The spin of seven strongly repelling electrons on a Möbius ladder with 4 rungs

The eight sites have one orbital each, and the 12 bonds are 1–2–…–8, 1–5, 1–8, 2–6, 3–7 and 4–8. The Hamiltonian is H = −t Σ hᵢⱼ + U Σ nᵢ↑nᵢ↓, where hᵢⱼ = Σσ (c†ᵢσ cⱼσ + h.c.) hops along a bond. Here t = −1, so energies are in units of |t|.

This finite Hubbard model holds seven electrons, and E(S) is its lowest energy with total spin S. Which spin does the ground state have at large U, and from which U on can that be proved?

Each U that suffices for the proof is rounded up (after a tiny safety margin that can shift even round values), and any U up to which a trial state wins is rounded down. Ratios come from the printed numbers.

The one-electron levels are −2.4142 (twice), −1, 0.4142 (twice), 1 (twice) and 3. The fully polarized state fills the lowest seven, for an energy of −3.0000 at any U. There is one hole, and the product of the matrix elements −t is positive around every loop, so Nagaoka's theorem puts that state among the lowest at U = ∞. Let T be the hopping, P project on states with no doubly occupied site, and Q = 1 − P. At U = ∞ only PTP is left.

S | multiplets in P | in Q | lowest of T | lowest of PTP
1/2 | 112 | 2240 | −11.2426 | −2.6261
3/2 | 112 | 1232 | −9.8284 | −2.7098
5/2 | 48 | 168 | −6.4142 | −2.8584
7/2 | 8 | 0 | −3.0000 | −3.0000

The octet wins at U = ∞, and since that state feels no repulsion, its energy E* ≈ −3.0000 is an upper bound at every U. For another spin, let γ be the height of PTP above E*, and κ the depth of T below E*, so that Q(H − E*)Q ≥ U − κ. With B = QTP, the Schur complement shows that this spin lies above E* once U > κ + ‖B(PTP − E*)⁻¹B†‖, and more crudely once U > κ + ‖B‖²/γ. For S = 1/2 the crude value is about 8.2426 + 26.33/0.3739. Keeping all of QHQ gives the exact U at which the spin passes E*. Each value is rounded up and verified (8.4 s in all), and covers every larger U.

S | κ | γ | ‖B‖² | U that suffices: crude | with the resolvent | with all of QHQ
1/2 | 8.2426 | 0.3739 | 26.33 | 78.7 | 61.9 | 53.5
3/2 | 6.8284 | 0.2902 | 21.95 | 82.5 | 58.2 | 51.1
5/2 | 3.4142 | 0.1416 | 12.84 | 94.1 | 36.8 | 32.9

So the ground state is an octet for every U ≥ 53.5. The crude test asks for 1.76 times that, and the resolvent for 1.16 times. The limit is set by S = 1/2, although S = 5/2 comes closer at U = ∞. A trial state with S = 1/2 beats E* at U = 53.4 and below. Uncertified values of E(S) − E*, for the spins that depend on U, are:

U | S = 1/2 | S = 3/2 | S = 5/2
2 | −5.688 | −4.690 | −2.125
5 | −3.365 | −2.747 | −1.029
10 | −1.704 | −1.371 | −0.422
20 | −0.666 | −0.522 | −0.111
50 | −0.027 | −0.007 | 0.049
100 | 0.178 | 0.155 | 0.095
200 | 0.277 | 0.228 | 0.119

Other electron numbers N < 8 go the same way.

N | E* | other S | κ | γ | ‖B‖² | U with the resolvent | with all of QHQ
2 | −4.8284 (S = 1) | 0 | 0.0000 | 0.5593 | 12.00 | 4.83 | 0.01
3 | −5.9537 (S = 1/2) | 3/2 | −0.1253 | 0.1253 | 0.00 | 0 | 0
4 | −6.7976 (S = 0) | 1 | 1.4450 | 0.5105 | 13.94 | 15.5 | 11
4 | the same | 2 | −1.3834 | 1.3834 | 0.00 | 0 | 0
5 | −5.9543 (S = 1/2) | 3/2 | 1.8741 | 0.2818 | 14.46 | 31.2 | 26.6
5 | the same | 5/2 | −0.9543 | 0.9543 | 0.00 | 0 | 0
6 | −4.7813 (S = 0) | 1 | 5.4613 | 0.1169 | 22.60 | 85.8 | 79.1
6 | the same | 2 | 2.6329 | 0.2289 | 14.14 | 25.6 | 20.9
6 | the same | 3 | −0.7813 | 0.7813 | 0.00 | 0 | 0